Temple's bound for H₆⁵⁺ as a trigonal prism

Nuclei 1–3 (charge 1) are at height z = 1.5, 1.5 from the z axis, at azimuths 0°, 120° and 240°; nuclei 4–6 (charge 1) are at height z = −1.5, 1.5 from the z axis, at azimuths 0°, 120° and 240°. They are held fixed. An electron in ℝ³, at distances r₁, …, r₆ from them, has H = −½Δ − 1/r₁ − … − 1/r₆ in atomic units. We enclose its ground energy E from a trial function's mean ⟨H⟩ and variance σ².

Bounds are rounded outwards (lower ones down, upper ones up), and gaps come from the printed numbers. Each basis's ⟨H⟩ and Eckart's numerator are rounded up, and ρ and Eckart's denominator down.

The point group D₃h makes all 6 sites equivalent. The distances, which the sums use unrounded, are
site | to 1 | to 2 | to 3 | to 4 | to 5 | to 6 | others' charge/distance, summed | ⟨H⟩ in its 1s orbital
1 | 0 | 2.60 | 2.60 | 3 | 3.97 | 3.97 | 1.61 | −2.09

The ground state has no node, so the group leaves it unchanged, and all trial functions below are invariant too. If ρ is at most the next level of that symmetry, then ⟨(H−E)(H−ρ)⟩ ≥ 0, so E ≥ ⟨H⟩ − σ²/(ρ − ⟨H⟩) once ⟨H⟩ < ρ. Birman–Schwinger with N Sturmian shells on each of the 6 sites and a bounded tail certifies these floors under the first three such levels:
N | lowest | second | third | time
2 | −3.60 | −2.58 | −2.45 | 20 ms
4 | −2.54 | −1.66 | −1.48 | 20 ms
6 | −2.48 | −1.55 | −1.40 | 20 ms
8 | −2.47 | −1.54 | −1.40 | 40 ms
12 | −2.46 | −1.54 | −1.40 | 0.2 s
19 | −2.457 | −1.532 | −1.391 | 4.6 s
So take ρ = −1.54.

As a first trial function u, add up
10e^(−0.4rᵢ²) + 7e^(−2.5rᵢ²) for i = 1–6.
With T = −½Δ and V = T − H, normalized u has ⟨T⟩ = 0.411, ⟨V⟩ = 2.774, ‖Tu‖² = 0.716, 2⟨Tu,Vu⟩ = 3.358 and ⟨V²⟩ = 8.576. So ⟨H⟩ is in [−2.363, −2.362] and σ² = ‖Hu‖² − ⟨H⟩² ≈ 0.716 − 3.358 + 8.576 − 5.582, from unrounded integrals, is at most 0.352, which gives E ≥ −2.363 − 0.352/0.822 ≥ −2.80.

Now give each site Gaussians with exponents 0.02×2.5ʲ, j = 0–31 for s, 1–10 for p, 1–6 for d and 2–4 for f, and keep their combinations of that symmetry; the interval integrals take 7.4 s. Temple uses the Ritz vector, and Lehmann's bound is Temple's maximized over the basis, which grows in j or in angular momentum, whichever gives the smaller σ². The split is the percentage of σ² within 0.12 of a site, from 0.12 to 1.2, and beyond 1.2 (uncertified).
basis | size | ⟨H⟩ | σ² ≤ | split | Temple | Lehmann | its gap/(−E)
s, j≤3 | 4 | −2.327 | 0.388 | 27/47/26 | −2.83 | −2.75 | 17%
sp, j≤3 | 10 | −2.406 | 0.260 | 34/53/13 | −2.71 | −2.64 | 9.5%
sp, j≤6 | 19 | −2.447 | 0.182 | 79/14/7 | −2.65 | −2.59 | 5.8%
sp, j≤10 | 31 | −2.4491 | 0.0485 | 71/6/23 | −2.503 | −2.497 | 2.0%
sp, j≤15 | 36 | −2.4491 | 0.0177 | 21/15/64 | −2.469 | −2.463 | 0.57%
spd, j≤15 | 54 | −2.45530 | 0.00457 | 76/5/19 | −2.4603 | −2.4600 | 0.19%
spd, j≤20 | 59 | −2.45530 | 0.00153 | 27/14/59 | −2.4570 | −2.4565 | 0.049%
spdf, j≤20 | 71 | −2.455574 | 0.000413 | 86/3/11 | −2.45603 | −2.45601 | 0.018%
spdf, j≤25 | 76 | −2.4555745 | 9.56×10⁻⁵ | 39/12/49 | −2.455679 | −2.455668 | 0.0038%
spdf, j≤31 | 82 | −2.4555745 | 6.21×10⁻⁵ | 6/18/76 | −2.455643 | −2.455632 | 0.0023%
In the last row Temple's bound is 6.21×10⁻⁵/0.916 ≈ 6.8×10⁻⁵ under ⟨H⟩, and beats the Sturmian floor −2.457.

Raising the top exponent from 1.8×10⁶ to 1.8×10⁸ divides σ² by 4.3 and lifts Temple's bound by 0.00035, while the unrounded ⟨H⟩ moves by less than 10⁻⁹. In the row sp, j≤15, Lehmann's vector cuts Temple's error, measured from −2.4555745, 1.8-fold although only 96% of it is the wanted state; 3% is the last row's second Ritz state, at −1.53.

Leaving out some of the 82 functions moves the two unrounded bounds as follows:
left out | ⟨H⟩ rises by | Lehmann falls by
j>10 | 6.6×10⁻⁶ | 0.018
exponents up to 0.05 | 1.2×10⁻⁶ | 2.2×10⁻⁶
p | 0.0053 | 0.0094
d | 0.0041 | 0.0020
f | 0.00027 | 0.00041

The second level's floor from N = 2, −2.58, is under E itself and can't serve as ρ. With ρ = −1.66 from N = 4, Temple's last gap would be 7.8×10⁻⁵ in place of 6.8×10⁻⁵. Ignoring symmetry, ρ couldn't exceed the first excited level, about −2.190 (uncertified), which would widen the gap at least 3.4-fold. Lehmann's method with two levels under ρ = −1.4 gives E ≥ −2.455624. Its floor for the second level of this symmetry is no better than the Sturmian one, which, with the second Ritz value, puts that level in [−1.5320, −1.5307], which is [0.9235, 0.9250] above E. By Eckart's inequality, at most (⟨H⟩ − E)/(ρ − E) ≤ 5.0×10⁻⁵/0.915 ≤ 5.5×10⁻⁵ of the last Ritz vector's squared norm lies outside the true state. Altogether −2.455624 ≤ E ≤ −2.4555745.